Density-matrix bounds for chlorine azide (ClNNN) as N1–N2–N3 bends, (8e, 8o)

The model geometry is planar Cs, with these bond lengths in Å: N1–Cl 1.71; N1–N2 1.23; N2–N3 1.13. Angles: N1–N2–N3 180°, Cl–N1–N2 116°. From there the angle N1–N2–N3 is set to θ = 90°, 105°, 120°, 135°, 150°, 165° and 180°, the two arms turning rigidly in the molecular plane, so that the dihedral Cl–N1–N2–N3 is 180°. At each point H is the Coulomb Hamiltonian of 8 electrons in the 8 natural orbitals of a ¹A′ CASSCF/cc-pVDZ solution, with 15 inner orbitals (12 a′, 3 a″) kept full. This finite model is defined by its integrals in double precision, and its lower bounds say nothing about the continuum.

Orbitals at 165° (Cs labels; main atomic weights):
1 (a′): σ(N1–N2); N1 2p 41%, N2 2s 40%
2 (a′): σ(N2–N3); N3 2p 47%, N2 2p 38%
3 (a″): π(N2–N3); N3 2p 59%, N2 2p 35%
4 (a′): in-plane π(N2–N3); N2 2p 50%, N3 2p 46%
5 (a′): in-plane π*(N2–N3); N3 2p 52%, N2 2p 39%
6 (a″): π*(N–N); N2 2p 42%, N3 2p 39%
7 (a′): σ*(N2–N3); N2 2s 38%, N3 2p 30%
8 (a′): σ*(N1–N2); N2 2p 34%, N1 2p 32%, N1 2s 14%

E(θ) is H's lowest singlet eigenvalue, in millihartree (mEh) from −622.717 hartree. The correlation energy will mean its depth below the restricted Hartree–Fock solution of H that is reached from Φ, the closed-shell determinant of these orbitals with most weight in that state. How do the lower bounds hold up along this path, and do MP2 or coupled cluster fall below them?

Energy bounds are rounded outwards (lower ones down, upper ones up), and MP2, CCSD and CCSD(T) energies towards E. The bounds' gaps, and the percentages that follow, come from the printed numbers.

⟨H⟩ is linear in the one- and two-electron density matrices (the moments), so its minimum under conditions that every state obeys is a lower bound, here certified in interval arithmetic. The minimizing moments are called the optimum. With annihilators a, occupations n = a†a and their total N, ⟨B†B⟩ ≥ 0 for any linear combination B of monomials aa (D), a†a† (Q) or a†a (G). For aaa (T1) or a†aa (T2), the three-electron terms cancel in ⟨B†B + BB†⟩ ≥ 0. The moments are spin-invariant, and obey the sum rules ⟨X(N − 8)⟩ = ⟨XS_z⟩ = 0 for X = 1 or a†a.

Full CI gives the trial state Ψ (¹A′), which is numerically exact, so the gaps below are the lower bounds' own slack.
θ | natural occupations | weight of Φ | correlation energy | E ≤
90° | 1.99 1.98 1.96 1.96 0.05 0.03 0.02 0.01 | 0.95 | 123 | 36.033
105° | 1.99 1.98 1.95 1.93 0.07 0.05 0.02 0.01 | 0.93 | 145 | −28.319
120° | 1.99 1.98 1.94 1.92 0.08 0.06 0.02 0.01 | 0.92 | 155 | −86.728
135° | 1.99 1.98 1.94 1.93 0.07 0.06 0.02 0.01 | 0.92 | 157 | −125.039
150° | 1.99 1.98 1.94 1.93 0.07 0.06 0.02 0.01 | 0.92 | 156 | −146.781
165° | 1.99 1.98 1.94 1.94 0.06 0.06 0.02 0.01 | 0.93 | 156 | −156.328
180° | 1.99 1.98 1.95 1.94 0.06 0.05 0.02 0.01 | 0.93 | 155 | −156.388

Lower bounds, with each gap as a share of the correlation energy:
θ | DQ | DQG | DQG+T1 | DQG+T1+T2
90° | −772 (657%) | 19.73 (13%) | 30.88 (4.2%) | 35.520 (0.42%)
105° | −890 (594%) | −46.45 (13%) | −35.05 (4.6%) | −29.175 (0.59%)
120° | −929 (543%) | −104.36 (11%) | −93.50 (4.4%) | −87.703 (0.63%)
135° | −951 (526%) | −141.59 (11%) | −131.45 (4.1%) | −126.023 (0.63%)
150° | −964 (524%) | −162.34 (10%) | −152.86 (3.9%) | −147.740 (0.61%)
165° | −969 (521%) | −171.28 (9.6%) | −162.22 (3.8%) | −157.263 (0.60%)
180° | −966 (522%) | −171.21 (9.6%) | −162.26 (3.8%) | −157.311 (0.60%)
mean seconds | 0.1 | 0.2 | 0.6 | 4.9

Next is the DQG optimum, uncertified. An eigenvalue is the least value of a condition's mean square over B with coefficients of norm 1 (– if above −10⁻⁵).
θ | DQG gap | largest difference from Ψ's occupations | T1 eigenvalue | T2 eigenvalue | gap closed by T1
90° | 16.303 | 0.0090 | −0.0077 | −0.011 | 68%
105° | 18.131 | 0.013 | −0.0088 | −0.012 | 63%
120° | 17.632 | 0.014 | −0.0083 | −0.011 | 62%
135° | 16.551 | 0.012 | −0.0075 | −0.0097 | 61%
150° | 15.559 | 0.010 | −0.0069 | −0.0089 | 61%
165° | 14.952 | 0.0088 | −0.0066 | −0.0085 | 61%
180° | 14.822 | 0.0088 | −0.0063 | −0.0083 | 60%

At 90°, Ψ has the leading weights |22220000⟩ 0.946, |22111100⟩ 0.011, |22202000⟩ 0.010 (digits are occupations of that point's natural orbitals, in order). The DQG optimum violates T2, for example on orbitals 2 [σ(N2–N3)], 3 [on N2], 6 [in-plane π*(N2–N3)] and 7 [σ*(N2–N3)]. Take B₁ = a†₂↓a₃↑a₂↑ and B₂ = a†₆↓a₇↑a₂↑ (braces are anticommutators).
rounded mean of | Ψ | DQG
{B₁†, B₁} = n₂↑(1−n₂↓)n₃↑ + (1−n₂↑)n₂↓(1−n₃↑) = n₂↓ − n₂↑n₂↓ + n₂↑n₃↑ − n₂↓n₃↑ | 0.0066 | 0.0052
{B₂†, B₂} = n₂↑(1−n₆↓)n₇↑ + (1−n₂↑)n₆↓(1−n₇↑) | 0.0020 | 0.0000
{B₁†, B₂} = [n₂↑ + (1−n₂↑)]a†₃↑a†₆↓a₇↑a₂↓ = a†₃↑a†₆↓a₇↑a₂↓ | −0.0011 | −0.0036
In the last column B₂ has a mean square of about zero, which by Cauchy–Schwarz leaves no room for such a cross term. For B = B₁ + 2B₂, ⟨B†B + BB†⟩ = 0.0052 + 4×0.0000 − 4×0.0036 = −0.0092, against 0.0102 in Ψ. Alone, this 2×2 block, the better of two tried, gives E ≥ 19.83, closing 0.6% of the gap.

At 105°, where the DQG gap is largest in mEh, Ψ has the leading weights |22220000⟩ 0.925, |22111100⟩ 0.018, |22202000⟩ 0.018. The DQG optimum violates T2, for example on orbitals 3 [π(N2–N3)], 4 [in-plane π(N2–N3)] and 6 [π*(N–N)]. Take B₁ = a†₄↓a₄↑a₃↑ and B₂ = a†₆↓a₆↑a₃↑.
rounded mean of | Ψ | DQG
{B₁†, B₁} = n₃↑n₄↑(1−n₄↓) + (1−n₃↑)(1−n₄↑)n₄↓ = n₄↓ + n₃↑n₄↑ − n₃↑n₄↓ − n₄↑n₄↓ | 0.0081 | 0.0045
{B₂†, B₂} = n₃↑n₆↑(1−n₆↓) + (1−n₃↑)(1−n₆↑)n₆↓ | 0.0029 | 0.0020
{B₁†, B₂} = [n₃↑ + (1−n₃↑)]a†₄↑a†₆↓a₆↑a₄↓ = a†₄↑a†₆↓a₆↑a₄↓ | 0.0029 | 0.0054
In the last column the cross term's size exceeds the Cauchy–Schwarz limit √(0.0045×0.0020) = 0.0030. For B = B₁ − B₂, ⟨B†B + BB†⟩ = 0.0045 + 0.0020 − 2×0.0054 = −0.0043, against 0.0052 in Ψ. Alone, this 2×2 block gives E ≥ −46.38, closing 0.4% of the gap.

That optimum also violates T1, for example on orbitals 4 [in-plane π(N2–N3)], 5 [in-plane π*(N2–N3)] and 6 [π*(N–N)]. Take B₁ = a₆↑a₅↑a₄↓ and B₂ = a₆↓a₅↑a₄↑.
rounded mean of | Ψ | DQG
{B₁†, B₁} = n₄↓n₅↑n₆↑ + (1−n₄↓)(1−n₅↑)(1−n₆↑) = 1 − n₄↓ − n₅↑ − n₆↑ + n₄↓n₅↑ + n₄↓n₆↑ + n₅↑n₆↑ | 0.0081 | 0.0042
{B₂†, B₂} = n₄↑n₅↑n₆↓ + (1−n₄↑)(1−n₅↑)(1−n₆↓) | 0.0030 | 0.0029
{B₁†, B₂} = [n₅↑ + (1−n₅↑)]a†₄↓a†₆↑a₆↓a₄↑ = a†₄↓a†₆↑a₆↓a₄↑ | 0.0029 | 0.0054
In the last column the cross term's size exceeds the Cauchy–Schwarz limit √(0.0042×0.0029) = 0.0035. For B = B₁ − B₂, ⟨B†B + BB†⟩ = 0.0042 + 0.0029 − 2×0.0054 = −0.0037, against 0.0053 in Ψ. Alone, this 2×2 block gives E ≥ −46.43, closing 0.1% of the gap.

At 165°, Ψ has the leading weights |22220000⟩ 0.926, |22111100⟩ 0.018, |22202000⟩ 0.016. The DQG optimum violates T1, for example on orbitals 1 [σ(N1–N2)], 2 [σ(N2–N3)], 5 [in-plane π*(N2–N3)], 7 [σ*(N2–N3)] and 8 [σ*(N1–N2)]. Take B₁ = a₇↑a₅↑a₂↑ and B₂ = a₈↑a₅↑a₁↑.
rounded mean of | Ψ | DQG
{B₁†, B₁} = n₂↑n₅↑n₇↑ + (1−n₂↑)(1−n₅↑)(1−n₇↑) = 1 − n₂↑ − n₅↑ − n₇↑ + n₂↑n₅↑ + n₂↑n₇↑ + n₅↑n₇↑ | 0.0022 | 0.0021
{B₂†, B₂} = n₁↑n₅↑n₈↑ + (1−n₁↑)(1−n₅↑)(1−n₈↑) | 0.0024 | −0.0003
{B₁†, B₂} = [n₅↑ + (1−n₅↑)]a†₂↑a†₇↑a₈↑a₁↑ = a†₂↑a†₇↑a₈↑a₁↑ | −0.0017 | −0.0021
The last column's −0.0003 for B₂ is already impossible, and the cross term makes it worse. For B = B₁ + B₂, ⟨B†B + BB†⟩ = 0.0021 − 0.0003 − 2×0.0021 = −0.0024, against 0.0012 in Ψ. Alone, this 2×2 block gives E ≥ −171.07, closing 1.4% of the gap.

That optimum also violates T2, for example on orbitals 3 [π(N2–N3)], 5 [in-plane π*(N2–N3)] and 6 [π*(N–N)]. Take B₁ = a†₅↓a₆↑a₃↓ and B₂ = a†₅↑a₆↑a₃↑.
rounded mean of | Ψ | DQG
{B₁†, B₁} = n₃↓(1−n₅↓)n₆↑ + (1−n₃↓)n₅↓(1−n₆↑) = n₅↓ − n₃↓n₅↓ + n₃↓n₆↑ − n₅↓n₆↑ | 0.0089 | 0.0052
{B₂†, B₂} = n₃↑(1−n₅↑)n₆↑ + (1−n₃↑)n₅↑(1−n₆↑) | 0.0029 | 0.0020
{B₁†, B₂} = −[n₆↑ + (1−n₆↑)]a†₃↓a†₅↑a₅↓a₃↑ = −a†₃↓a†₅↑a₅↓a₃↑ | −0.0027 | −0.0046
In the last column the cross term's size exceeds the Cauchy–Schwarz limit √(0.0052×0.0020) = 0.0032. For B = B₁ + B₂, ⟨B†B + BB†⟩ = 0.0052 + 0.0020 − 2×0.0046 = −0.0020, against 0.0064 in Ψ. Alone, this 2×2 block gives E ≥ −171.25, closing 0.2% of the gap.

MP2, CCSD (iterated from the CISD amplitudes) and CCSD(T) are floating-point values for the same H, on the restricted Hartree–Fock solution that Φ relaxes to.
θ | HOMO–LUMO gap (hartree) | MP2 | CCSD | CCSD(T)
90° | 0.93 | 49.6 | 38.00 | 36.69
105° | 0.77 | −10.5 | −24.9 | −27.22
120° | 0.74 | −73.7 | −83.6 | −85.29
135° | 0.76 | −116.6 | −122.4 | −123.43
150° | 0.80 | −140.8 | −144.5 | −145.14
165° | 0.83 | −151.2 | −154.2 | −154.71
180° | 0.84 | −151.1 | −154.3 | −154.79
All the values shown lie above the upper bounds, and so above E.

One point's lower bound and another's upper bound enclose E(90°) − E(180°), which the trial energies put at 192.421.
conditions | at least | at most | width over that
DQG | 19.73 − (−156.388) = 176.118 | 36.033 − (−171.21) = 207.243 | 16%
DQG+T1 | 30.88 − (−156.388) = 187.268 | 36.033 − (−162.26) = 198.293 | 5.7%
DQG+T1+T2 | 35.520 − (−156.388) = 191.908 | 36.033 − (−157.311) = 193.344 | 0.75%
Even the last rung cannot show that 180° is lower than 165°.